Free energy of the Ising antiferromagnet in a field on the dual martini lattice with two types of bond

The infinite dual martini lattice has sites A and B in each cell (x,y). With a bare letter meaning cell 0, the bonds of type 1 are the translates of A–A(1,0), A–A(0,1), A–B, A–B(−1,0) and A–B(0,−1); those of type 2 are the translates of A–A(1,−1). Each site has a spin + or −, and δᵢⱼ is 1 for equal spins and 0 otherwise, while uᵢ is 1 for + and 0 for −. The Boltzmann weight has a factor (1/2)^δᵢⱼ for each bond of type 1, (2/3)^δᵢⱼ for each bond of type 2 and 3^uᵢ for each site. Up to a shift of the energy's zero, that is H = −ΣJσᵢσⱼ − hΣσᵢ with βJ₁ = −0.347, βJ₂ = −0.203 and βh = 0.549. Z sums these weights on a box of N sites with free boundaries. Bound p = lim (ln Z)/N, which is −βf per site.

Bounds are rounded outwards (lower ones down, upper ones up). Gaps and percentages come from the printed numbers, unless stated otherwise.

Label sublattices by x + y mod 2, and give the states +, − independent probabilities (5/7, 2/7) on A₀; (2/7, 5/7) on A₁; (4/5, 1/5) on B₀; (9/13, 4/13) on B₁. By Gibbs–Bogoliubov, p is at least any state's entropy plus its mean log weight, here 0.57855 + 1.14662 ln(1/2) + (29/98) ln(2/3) + (81/130) ln 3, so p ≥ 0.3483.

Order the sites by y, then x, then letter, and write the weight as a product of one factor W per site, which depends on that site and on a few earlier ones, its shield. Summing over the last site turns its W into a number R(shield), and so on backwards, so each site multiplies Z by between min R and max R. Moving a positive factor from some sites in one W to their translates in another leaves p unchanged, and can make R more even. Each site is numbered 0, and its shield 1, 2, … is the first k of its list, but always includes those before the semicolon, with which it interacts.
A: B(−1,0), A(−1,0), A(1,−1), B(0,−1), A(0,−1); B(1,−1), A(2,−1), B(2,−1), A(3,−1), A(−2,0), B(−2,0)
B: A; A(1,−1), B(1,−1), A(2,−1), A(−1,0), B(2,−1), B(−1,0), A(3,−1), B(3,−1), A(−2,0), B(−2,0)

With nothing moved, only the sites that interact with site 0 matter.
A: W = (1/2)^(δ₀₁ + δ₀₂ + δ₀₄ + δ₀₅) · (2/3)^δ₀₃ · 3^u₀. The 32 sums run from R(++−+−) = 3/8 + 1/3 = 17/24 to R(−−−−−) = 3 + 1/24 = 73/24.
B: W = (1/2)^δ₀₁ · 3^u₀, so R(+) = 3/2 + 1 = 5/2, R(−) = 3 + 1/2 = 7/2.
Hence 17/24 × 5/2 ≤ e^(2p) ≤ 73/24 × 7/2, and 0.285 ≤ p ≤ 1.183.

At k = 1, move factors from 2,5 of A to 0,3 of A; 1,2 of A to 0,1 of B; 4,5 of A to 0,1 of B; 5 of A to 0 of A; 1 of A to 0 of B and 4 of A to 0 of B.
A: W = (1/2)^(δ₀₁ + δ₀₂ + δ₀₄ + δ₀₅) · (2/3)^δ₀₃ · 3^u₀ · (4/3)^(u₁ + δ₀₃ − δ₂₅) · (4/5)^δ₁₂ · (7/9)^δ₄₅ · (9/10)^(u₀ − u₅) · (10/7)^u₄. The 32 sums run from R(++−−+) = 0.3000 + 0.3951 = 0.6951 to R(+−−−+) = 1 + 0.329 = 1.329.
B: W = (1/2)^δ₀₁ · 3^u₀ · (5/4)^δ₀₁ · (9/7)^δ₀₁ · (3/4)^u₀ · (7/10)^u₀, so R(+) = 81/64 + 1 = 145/64, R(−) = 63/40 + 45/56 = 333/140.
Hence, rounding outwards, 0.6950 × 145/64 ≤ e^(2p) ≤ 1.330 × 333/140, and 0.227 ≤ p ≤ 0.576.

Next, arbitrary moved factors are optimized for each side separately, the lower one by a local search. The upper bound is then the Markov entropy decomposition, which replaces the entropy per site by that of a site given its shield. Gaps are relative to Δ = p − 0.2747, the gain over uniformly random states, which is 0.170 at the midpoint of the best bounds.
k | shield states | p ≥ | p ≤ | gap/Δ | time
1 | 34 | 0.387 | 0.491 | 61% | 0.1 s
2 | 36 | 0.401 | 0.479 | 46% | 0.1 s
3 | 40 | 0.413 | 0.475 | 36% | 0.1 s
4 | 48 | 0.418 | 0.471 | 31% | 0.1 s
5 | 64 | 0.418 | 0.471 | 31% | 0.09 s
7 | 256 | 0.435 | 0.453 | 11% | 0.2 s
9 | 1,024 | 0.439 | 0.450 | 6.5% | 0.6 s
11 | 4,096 | 0.4426 | 0.4461 | 2.1% | 17 s

Adding A(1,−1) for B at k = 2 divides the gap by 1.3, while adding A(−1,0) for B at k = 5 doesn't change it to the digits shown. The Bethe approximation, 0.4872, lies 24% of Δ above the best upper bound. At k = 7, the upper bound is 1.183 with nothing moved, 0.785 with one-site factors, 0.457 with pairs, 0.455 with triples and 0.453 with four-site factors, as with all factors. Leaving one site that doesn't interact with site 0 out of a k = 7 shield raises the unrounded upper bound by these shares of Δ: for A, B(1,−1) 8.8%, A(2,−1) 2.2%; for B, A(1,−1) 13%, B(1,−1) 11%, A(2,−1) 3.6%, A(−1,0) 1.8%, B(2,−1) 1.2%, B(−1,0) 2.0%.

The local distribution that attains the k = 11 upper bound has, uncertified, ⟨δᵢⱼ⟩ = 0.405 on type 1, ⟨δᵢⱼ⟩ = 0.501 on type 2 and ⟨uᵢ⟩ = 0.609, against 0.459, 0.592 and 0.623 in the product state. With the weight 3^(uᵢ) changed to w^(uᵢ), w = 5/2 gives p ≤ 0.3365 and w = 18/5 gives p ≤ 0.5587. As p is convex in ln w, with slope ⟨uᵢ⟩, chords to p ≥ 0.4426 prove 0.581 ≤ ⟨uᵢ⟩ ≤ 0.637, averaged over sites.